Ground-state phase diagram of the Ising model on the rectangular lattice

The infinite rectangular lattice consists of the integer points (x, y), with metric R² = x² + 2y². Each site has a spin σ = ±1, and H = Σ J σᵢσⱼ + Σ Y σᵢσⱼσₖσₗ, counting each pair once, with couplings labelled by symmetry class. Y acts on every image of the 4-site cluster (−1,0), (0,0), (1,0), (0,1) (2 per site).

class | R² | example | pairs per site
1 | 1 | (0,0) to (1,0) | 1
2 | 2 | (0,0) to (0,1) | 1
4 | 4 | (0,0) to (2,0) | 1

Bound the ground-state energy per site, E₀, for all real J₁, J₂, J₄ and Y.

With spatial averages C = ⟨σᵢσⱼ⟩ and U = ⟨σᵢσⱼσₖσₗ⟩, the energy per site is E = J₁C₁ + J₂C₂ + J₄C₄ + 2YU. An inequality that holds in every state of a small cluster can be averaged over all the cluster's symmetry images. That makes it a linear constraint on these moments in any configuration, periodic or not. Below, a, b, c, … are the values on a cluster's sites, in order, and brackets give the classes of their pairs.

On the straight row a (0,0), b (1,0), c (2,0) [ab, bc in class 1; ac in 4], ⟨(a−b+c)²⟩ = 3 − 4C₁ + 2C₄ ≥ 1, as the sum is odd, so L₁ = 1 − 2C₁ + C₄ ≥ 0.
On the sites of L₁, (a+b+c)² ≥ 1 gives L₂ = 1 + 2C₁ + C₄ ≥ 0.
On the 4-site cluster a (−1,0), b (0,0), c (1,0), d (0,1), add these lines, whose means follow the arrows:
  −bd → −C₂
  −ac → −C₄
  abcd → U
Over 2⁴ states the least sum is −1, so L₃ = 1 − C₂ − C₄ + U ≥ 0.
On the sites of L₃, add:
  −bd → −C₂
  ac → C₄
  −abcd → −U
Over 2⁴ states the least sum is −1, so L₄ = 1 − C₂ + C₄ − U ≥ 0.
On the sites of L₃, add:
  bd → C₂
  −ac → −C₄
  −abcd → −U
Over 2⁴ states the least sum is −1, so L₅ = 1 + C₂ − C₄ − U ≥ 0.
On the sites of L₃, add:
  bd → C₂
  ac → C₄
  abcd → U
Over 2⁴ states the least sum is −1, so L₆ = 1 + C₂ + C₄ + U ≥ 0.

These enclose a polytope with 6 vertices. As E is linear, its least value at a vertex bounds E₀ from below.

vertex | k with Lₖ = 0 | C₁ | C₂ | C₄ | U | E
I | 1, 3, 4, 5 | 1 | 1 | 1 | 1 | J₁ + J₂ + J₄ + 2Y
II | 1, 3, 5, 6 | 1 | −1 | 1 | −1 | J₁ − J₂ + J₄ − 2Y
III | 2, 3, 4, 5 | −1 | 1 | 1 | 1 | J₂ + J₄ + 2Y − J₁
IV | 2, 3, 5, 6 | −1 | −1 | 1 | −1 | J₄ − J₁ − J₂ − 2Y
V | 1, 2, 3, 4, 6 | 0 | 1 | −1 | −1 | J₂ − J₄ − 2Y
VI | 1, 2, 4, 5, 6 | 0 | −1 | −1 | 1 | 2Y − J₂ − J₄

Periodic structures realize these:
I: σ = +1 everywhere.
II: σ = −1 only where y ≡ 0 mod 2 (2-site cell).
III: σ = −1 only where x ≡ 0 mod 2 (2-site cell).
IV: σ = −1 only where x + y ≡ 0 mod 2 (2-site cell).
V: σ = −1 only where x ≡ 0, 1 mod 4 (4-site cell).
VI: σ = −1 only where x + 2y ≡ 0, 1 mod 4 (4-site cell).

As all 6 are realized, the bound is always exact. A realized vertex is a ground state wherever no adjacent vertex (in brackets) is lower, for example:
IV: J₁ ≥ 0 (II), J₂ + 2Y ≥ 0 (III), J₁ + 2J₂ ≥ 2J₄ (V), J₁ + 4Y ≥ 2J₄ (VI).
V: J₁ + 2J₄ + 4Y ≥ 0 (I), J₁ + 2J₄ ≥ 2J₂ (II), 2J₄ + 4Y ≥ J₁ (III), 2J₄ ≥ J₁ + 2J₂ (IV), 2Y ≥ J₂ (VI).
VI: J₁ + 2J₂ + 2J₄ ≥ 0 (I), J₁ + 2J₄ ≥ 4Y (II), 2J₂ + 2J₄ ≥ J₁ (III), 2J₄ ≥ J₁ + 4Y (IV), J₂ ≥ 2Y (V).

The last table starts from the box in which each moment has its own range, and admits the Lₖ by cluster size. It counts the region's vertices and those that a structure realizes. The searches whose results were kept took 0.4 s.

inequalities | vertices | realized | relative volume
none | 16 | 4 | 6.00
up to 3 sites | 12 | 6 | 3.00
up to 4 sites | 6 | 6 | 1.00